Two strictly correlated electrons in a Gaussian cloud with a Gaussian core

In continuous three-dimensional space, two electrons have a density ρ that is the sum of a part ∝ exp(−r²), holding 1.5, and a part ∝ exp(−r²/25), holding 0.5. Pairs at distance d repel with w = exp(−d/5)/d. V is the least mean repulsion of any plan, a joint distribution of the two positions with density ρ.

Bounds on the repulsion are rounded outwards (lower ones down, upper ones up). Gaps come from the printed numbers.

The distance is at most r₁ + r₂, with equality on opposite sides of the centre. Its mean is therefore at most ∫rρ ≈ 1.5·1.128 + 0.5·5.642 = 4.513, and as w is falling and convex, V ≥ w(∫rρ) ≥ 0.089. Convexity also makes it best to match small radii with large ones, since swapping partners brings two distances closer together whenever one pair has both larger radii. With N(r) the mean number within r, the optimal plan has N(r₁) = t and N(r₂) = 2 − t, for t uniform in (0, 1). The two radii meet at r = 1.30.

To bound its energy, cut t into K equal slices. Since w is convex, a pair's mean repulsion in a slice is at least w at its mean distance (Jensen), and at most the chord of w there, drawn across all distances that the positions' ranges allow (w at the least, if they are unbounded). For K = 5, with the chords from unrounded radii:
t | inner radius | outer radius | mean distance | repulsion ≥ | ≤
0 to 0.2 | 0 to 0.602 | 6.07 to ∞ | 0.4407 + 7.996 | 0.0219 | 0.0490
0.2 to 0.4 | 0.602 to 0.799 | 3.54 to 6.07 | 0.70563 + 4.8258 | 0.0598 | 0.0705
0.4 to 0.6 | 0.799 to 0.965 | 1.84 to 3.54 | 0.8832 + 2.403 | 0.1577 | 0.1772
0.6 to 0.8 | 0.965 to 1.13 | 1.51 to 1.84 | 1.045 + 1.659 | 0.2153 | 0.2184
0.8 to 1 | 1.13 to 1.30 | 1.30 to 1.51 | 1.21 + 1.40 | 0.2273 | 0.2294

Averaging over the slices, with the last upper bound standing for V in gap/V:
K | V ≥ | V ≤ | gap/V | time
1 | 0.089 | 0.594 | 365% | <0.01 s
2 | 0.129 | 0.262 | 96% | <0.01 s
5 | 0.13640 | 0.14890 | 9.0% | <0.01 s
20 | 0.13826 | 0.13921 | 0.69% | 0.03 s
100 | 0.138410 | 0.138465 | 0.040% | 0.1 s
500 | 0.1384175 | 0.1384218 | 0.0031% | 0.7 s

The dual certificate is the Kantorovich potential u, with u′(r) = w′(r + f), where f is the partner's radius, and u(∞) = 0. Then u(r₁) + u(r₂) − w(d) is greatest on the plan, where it equals 0.357, so V = ∫ρu − 0.357. Uncertified values:
r | N(r) | f | w(r + f) | u(r) | u(f)
0.21 | 0.010 | 11.1 | 0.009 | 0.357 | 0.010
0.36 | 0.049 | 8.88 | 0.017 | 0.357 | 0.018
0.54 | 0.150 | 6.77 | 0.032 | 0.355 | 0.034
0.71 | 0.302 | 4.81 | 0.060 | 0.353 | 0.065
0.84 | 0.447 | 2.79 | 0.133 | 0.348 | 0.143
0.96 | 0.594 | 1.86 | 0.202 | 0.337 | 0.223
1.1 | 0.769 | 1.55 | 0.222 | 0.320 | 0.260
1.2 | 0.889 | 1.4087 | 0.228 | 0.306 | 0.279
1.3 | 1.001 | 1.30 | 0.229 | 0.293 | 0.293
1.7 | 1.330 | 1.02 | 0.213 | 0.241 | 0.329
3.5 | 1.597 | 0.802 | 0.098 | 0.106 | 0.350
6.8 | 1.852 | 0.537 | 0.031 | 0.034 | 0.355